The quadrupole moment Θ_xx of furazan from energy bounds alone

Furazan, C₂H₂N₂O, is the planar ring O–N–CH–CH–N, numbered 1 to 5 in that order. The ring atoms lie on a circle in the yz plane, with z pointing from its centre to O1 and numbers increasing from +z towards +y, and outside bonds are radial. Its bonds, and their symmetric copies, are O1–N2 = 1.36, N2–C3 = 1.30, C3–C4 = 1.44 and C–H = 1.09 Å. Ĥ is the Coulomb Hamiltonian of 6 π electrons (30 more are frozen) in 5 orbitals: π₁² π₂² π₃² of Hartree–Fock (RHF) in cc-pVDZ, and the 2 virtual π combinations closest to the STO-3G space. Its rounded integrals define a finite-basis problem, not the continuum one. Energies are in mEh, with totals counted from E(RHF) = −260.562 Eh. The Fock levels are π₁ −695 (54% on O1), π₂ −452 (34% on O1), π₃ −431 (36% each on N2 and N5), π₄ 167 (30% each on N2 and N5) and π₅ 299 (36% each on C3 and C4). Percentages are uncertified weights of orbitals on atoms and, below, of vectors in excitations i → a of the RHF determinant (only the largest are listed).

ψ is the lowest of 28 ¹A₁ states (in C₂v), and A is the quadrupole moment Θ_xx, ½Σq(3x² − r²) over all charges q, about the centre of nuclear charge (in ea₀²). Operators are projected on these states. Enclose ⟨A⟩ in ψ from the concavity of the lowest energy of Ĥ + λA, using a sharp floor under the second level and these trial states, found anew at each λ in fixed orbitals: Ritz vectors in the Hartree–Fock determinant's Krylov spaces. Bounds are rounded outwards. Widths are taken from the printed bounds; other table entries, intermediate steps and diagnostics use unrounded values.

As exceptions, the worked example's bounds on ⟨A⟩, its δ, each λ* and ratios quoted in the text come from the printed numbers. The Ritz bound U is rounded up, and Temple's L down.

Shell by shell, RHF gives −7.313 (nuclei and frozen electrons) + 2×1.000 (π₁) + 2×1.030 (π₂) + 2×1.184 (π₃) ≈ −0.88. A's spectrum lies between A₋ = −1.17 and A₊ = 3.25. With ψ as a trial state, the lowest ¹A₁ level of Ĥ + λ(A + 0.88) obeys E₀(λ) ≤ E₀(0) + λ(⟨A⟩ + 0.88). So ⟨A⟩ is enclosed by a Ritz bound U ≥ E₀(0) and Temple's L = E − σ²/(β − E) ≤ E₀(±λ), where E and σ are a trial state's mean energy and spread. β is the second level (at λ = 0, 46% π₂ → π₄) rounded down, and is proved by an untimed Cholesky factorization after lifting the lowest state. λ is in mEh per ea₀².

Krylov 4 (4 functions) has U = −61.594. At λ = 50, L = −56.2687 − 14.224²/(303 + 56.2687) ≈ −56.832, so ⟨A⟩ ≥ −0.88 + (−56.832 + 61.594)/50 ≈ −0.79. At λ = −50, L = −70.0928 − 21.060²/(194 + 70.0928) ≈ −71.773, so ⟨A⟩ ≤ −0.88 + (−61.594 + 71.773)/50 ≈ −0.67.
λ | E | σ | β | L | ⟨A⟩
−200 | −126.814 | 40.2 | −15 | −141.296 | ≤ −0.48
−100 | −82.787 | 26.4 | 131 | −86.049 | ≤ −0.63
−50 | −70.093 | 21.1 | 194 | −71.773 | ≤ −0.67
−20 | −64.563 | 18.3 | 229 | −65.702 | ≤ −0.67
−10 | −63.012 | 17.5 | 240 | −64.018 | ≤ −0.63
0 | −61.594 | 16.7 | 251 | −62.486 | –
10 | −60.302 | 16.0 | 262 | −61.098 | ≥ −0.84
20 | −59.129 | 15.4 | 272 | −59.847 | ≥ −0.80
50 | −56.269 | 14.2 | 303 | −56.832 | ≥ −0.79
100 | −53.401 | 14.5 | 350 | −53.923 | ≥ −0.81
200 | −53.237 | 20.2 | 431 | −54.083 | ≥ −0.85

Summed over excited states, the uncertified curvature −E₀″(0) is χ = 2×0.206²/313 (46% π₂ → π₄) + 2×0.361²/456 (32% π₂ → π₄) + 2×0.221²/667 (32% π₃² → π₄²) + 2×0.242²/804 (37% π₂ π₃ → π₄ π₅) + … ≈ 0.00132. If the uncertainty δ = U − L(0) = 0.892 and χ stayed constant, ±λ would give a width of 2δ/λ + χλ, which is least, 0.097, at λ* = √(1.784/0.00132) ≈ 37. Of the actual 0.12, rounding aside, about 61% comes from curvature, 29% from the errors of L and the rest from the error of U. Upper bounds E cannot replace L: doing so at λ = ±2 would claim [−0.7459, −0.7433], and miss the true −0.7413.

For each trial space, trying round λ in a range set by λ*, the excitation gap and A's spread, and with the width in units of 0.142, the distance from RHF's −0.883 to the uncertified true −0.741:
trial | dimension | ms each | δ | λ* | best λ tried | lower | upper | width
RHF | 1 | <0.1 | 200 | 550 | 1000, −100 | −1.2 | 3.1 | 30
Krylov 2 | 2 | <0.1 | 24 | 190 | 200, −100 | −0.91 | −0.08 | 5.8
Krylov 4 | 4 | 0.2 | 0.89 | 37 | ±50 | −0.79 | −0.67 | 0.85
Krylov 6 | 6 | 0.3 | 0.024 | 6.0 | ±5 | −0.750 | −0.732 | 0.13
Krylov 8 | 8 | 0.4 | 0.00071 | 1.0 | ±1 | −0.7427 | −0.7399 | 0.020

From Krylov 4 to Krylov 8, δ shrinks 1300-fold and the width 43-fold. The RHF value, −0.88256, is first excluded by Krylov 4, and Krylov 8 proves that correlation in this space raises ⟨A⟩ by 0.1398 to 0.1427 ea₀². ⟨A⟩ is negative, as Krylov 2 is the first to prove. Of the uncertified shift, 0.142, changes of occupation (chiefly π₁ −0.016, π₂ −0.048, π₃ −0.094, π₄ +0.100 and π₅ +0.058) supply 0.117. The other 0.025 is off-diagonal, A_pq times the density matrix, with its largest terms from π₁–π₂ (2×0.488×0.0213 ≈ 0.021), π₂–π₄ (2×0.275×0.0123 ≈ 0.0068) and π₃–π₅ (2×0.0959×(−0.0199) ≈ −0.0038).